Quantum Max Cut on an elongated hexagonal pyramid

On 13 qubits, hᵢⱼ = (1 − SWAPᵢⱼ)/2 projects on a singlet. Bound the top eigenvalue λ of Σ hᵢⱼ over the 24 edges 1–2, 1–6, 1–7, 1–13, 2–3, 2–8, 2–13, 3–4, 3–9, 3–13, 4–5, 4–10, 4–13, 5–6, 5–11, 5–13, 6–12, 6–13, 7–8, 7–12, 8–9, 9–10, 10–11, 11–12.

Bounds are rounded outwards (lower ones down, upper ones up). Percentages come from the printed bounds, and the share of λ that the matching achieves is rounded down.

Any state's score bounds λ from below. A maximum cut, {1,3,5,8,10,12,13} | {2,4,6,7,9,11}, misses 1–13, 3–13, 5–13, and scores 21/2 as a product state. Singlets on the matching 1–13, 2–8, 3–9, 4–10, 5–11, 6–12 leave 1/4 on the other edges, and score 6 + 18/4 = 10.5.

From above, a star of d edges has Σh ≤ (d+1)/2, so the positive parts of 2⟨h⟩ − 1 form a fractional matching. Its dual, yᵢ + yⱼ ≥ 1 with y = 1/2 on every vertex, gives λ ≤ (24 + 6.5)/2 = 15.25.

Squares of Hermitian operators are nonnegative, and expand by h² = h and {hᵢⱼ, hᵢₖ} = (hᵢⱼ + hᵢₖ − hⱼₖ)/2. Images are under the 12 symmetries generated by (2 6)(3 5)(8 12)(9 11) and (1 2 3 4 5 6)(7 8 9 10 11 12).
  (5 − 2(h₁,₂ + h₁,₆ + h₁,₇) − 3h₁,₁₃)² = 25 − 9(h₁,₂ + h₁,₆ + h₁,₇) − 12h₁,₁₃ − 2(h₂,₆ + h₂,₇ + h₆,₇) − 3(h₂,₁₃ + h₆,₁₃ + h₇,₁₃), weight 2, 6 images
  (2 − (h₁,₇ + h₇,₈ + h₇,₁₂))² = 4 − 2(h₁,₇ + h₇,₈ + h₇,₁₂) − 0.5(h₁,₈ + h₁,₁₂ + h₈,₁₂), weight 9, 6 images
The weighted sum is ≥ 0, with constant 6×2×25 + 6×9×4 = 516. Dropping non-edges, each coefficient of −h should reach 36:
  1–2, 1–6, 2–3, 3–4, 4–5, 5–6: 2×2×9 = 36
  1–7, 2–8, 3–9, 4–10, 5–11, 6–12: 2×9 + 9×2 = 36
  1–13, 2–13, 3–13, 4–13, 5–13, 6–13: 2×12 + 2×2×3 = 36
  7–8, 7–12, 8–9, 9–10, 10–11, 11–12: 2×9×2 = 36
So λ ≤ 516/36 < 14.3334.

Diagonalization certifies 13.1909 ≤ λ ≤ 13.1910. Measured from the lower end, the stars are 16% off and these squares 8.7%. At level k of a hierarchy, a semidefinite program finds the best sum of squares of degree-k polynomials in Paulis or swaps:
  Pauli level 1 (12 moments): λ ≤ 19.9678, 51% off
  swap level 1 (224 moments): λ ≤ 13.5814, 3.0% off
  Pauli level 2 (224 moments, 0.2 s): λ ≤ 13.4722, 2.1% off

Uncertified ⟨h⟩ at swap level 1 (in brackets, the top eigenstate), for one edge of each symmetry class: 0.56 (0.59) on 1–2, 0.67 (0.70) on 1–7, 0.41 (0.32) on 1–13, 0.62 (0.59) on 7–8. The relaxation puts 24.262 on the 78 pairs within {1…13}, where a total spin ≥ 1/2 allows (13 − 1)(13 + 3)/8 = 24. That constraint alone gives 13.4532, closing 33% of the gap.

Total spin 13/2 scores 0. For each lower total spin S, the top eigenvalue, and its bound from swap level 1 with ⟨hS²⟩ = S(S+1)⟨h⟩ imposed:
  S = 11/2, irrep [12,1], dimension 13 − 1 = 12: x/2 ≈ 3.596, where x² − 9x + 13 = 0; bound 3.638
  S = 9/2, irrep [11,2], dimension 78 − 13 = 65: 6.386; bound 6.729
  S = 7/2, irrep [10,3], dimension 286 − 78 = 208: 8.865; bound 9.281
  S = 5/2, irrep [9,4], dimension 715 − 286 = 429: 10.828; bound 11.229
  S = 3/2, irrep [8,5], dimension 1287 − 715 = 572: 12.266; bound 12.620
  S = 1/2, irrep [7,6], dimension 1716 − 1287 = 429: 13.191; bound 13.454
Only S = 1/2 has a bound reaching λ.

By the printed squares alone, the matching achieves 10.5/14.3334 ≥ 73.2% of λ.